Diffusion coefficient of an exclusion process with longer or concerted jumps

Each site of an infinite chain is empty (0) or holds a particle (1). Strings of adjacent sites change at these rates:
0100 ⇌ 0010: 4 both ways
0101 ⇌ 0011: 2 both ways
1100 ⇌ 1010: 2 both ways
1101 ⇌ 1011: 4 both ways
110 ⇌ 011: 1/2 both ways
In equilibrium the sites are independent, and 0, 1 have probabilities 1/3, 2/3. Particles are conserved, so there is no gap: if nothing else is conserved, hydrodynamics predicts that a wave of small wave number k relaxes at the rate Dk². Bound the Green–Kubo coefficient D.

Bounds are rounded outwards (lower ones down, upper ones up). Percentages come from the printed bounds, and the one after “at least” is rounded down.

The density is 2/3, and the particle number's variance per site is χ = 2/9. By the Varadhan–Spohn formula, Dχ is the infimum of ΣPc(d + δG)². The sum is over the forward moves, of probability P, rate c and particle displacement d, and δG is the change in any weighted count G of local patterns. G = 0 gives Dχ ≤ (2/81)(4) + (4/81)(2) + (4/81)(2) + (8/81)(4) + (4/27)(1/2)(4) = 80/81, so D ≤ 40/9.

Upper bounds. Let N count a pattern, with * for any site. Scaling one count optimally removes b²/A, where b = ΣPc·d·δG and A = ΣPc·δG². For G = N(1*11) − N(11*1), the flux Pc splits by (d, δG) as (1, −1): 640/6561, (1, 0): 2840/6561, (1, 1): 896/6561, (1, 2): 160/6561, (2, −2): 8/19683, (2, −1): 184/19683, (2, 0): 358/6561, (2, 1): 184/19683, (2, 2): 8/19683. The distinct gains from a pattern of up to 4 sites that contains no 0, alone or less its mirror image:
G | b | A | D ≤
N(1*11) | 32/729 | 712/2187 | 4.418
N(1*11) − N(11*1) | 64/729 | 2320/6561 | 4.347

Lower bounds. Take other reversible rates a, of either sign, on the same moves, such that forward minus backward rates in a window equal h(window less its last site) − h(window less its first). Then ΣPa·δG = 0 for every G, and Cauchy–Schwarz gives Dχ ≥ (ΣPad)²/Σ(Pa²/c).
With each rule padded to 4 sites (an odd extra site goes on the right), take a = 3 for 0100→0010, 5 for 0101→0011, 5 for 1100→1010, 7 for 1101→1011, 2 for 1100→0110, 2 for 1101→0111. Then h = 3[*1*] + 2[*11] − 2[1*1] + 4[11*], where brackets test a pattern. So Dχ ≥ (50/27)²/(199/54), and D ≥ 4.187.
With each rule padded to 6 sites (an odd extra site goes on the right), take a = 6 for 001000→000100, 5 for 001001→000101, 5 for 101000→100100, 4 for 101001→100101, 5 for 001010→000110, 6 for 001011→000111, 4 for 101010→100110, 5 for 101011→100111, 5 for 011000→010100, 4 for 011001→010101, 6 for 111000→110100, 5 for 111001→110101, 6 for 011010→010110, 7 for 011011→010111, 7 for 111010→110110, 8 for 111011→110111, 2 for 011000→001100, 2 for 011001→001101, 2 for 011010→001110, 2 for 011011→001111, 2 for 111000→101100, 2 for 111001→101101, 2 for 111010→101110, 2 for 111011→101111. Then h = 6[**1**] − [**1*1] − [**11*] + 2[**111] + [*1**1] − 2[*1*11] + [*11**] + 2[*111*] + [1**1*] − [1*1**] − 2[11*1*] + 2[111**]. So Dχ ≥ (52/27)²/(952/243), and D ≥ 507/119.

Optimizing over all patterns, or all such rates, within a window:
sites | independent choices of a | D ≥ | D ≤ | seconds
2 | – | – | 4.445 | <0.01
3 | – | – | 4.445 | <0.01
4 | 3 | 4.190 | 4.347 | 0.01
5 | – | – | 4.3382 | 0.02
6 | 8 | 4.269 | 4.3350 | 0.09
7 | – | – | 4.3343 | 0.4
8 | 27 | 4.322 | 4.3341 | 1
10 | 102 | 4.3302 | – | 2

So 4.3302 ≤ D ≤ 4.3341, a width of 0.090% of the upper bound. The uncorrelated estimate G = 0 is too high by at least 2.5%. With the same rates at other densities (a on 8 sites, G on 7):
density | bound from G = 0 | D ≥ | D ≤
2/11 | 3.769 | 3.714 | 3.720
2/5 | 3.840 | 3.695 | 3.710
6/7 | 5.225 | 5.189 | 5.193
18/19 | 5.696 | 5.689 | 5.691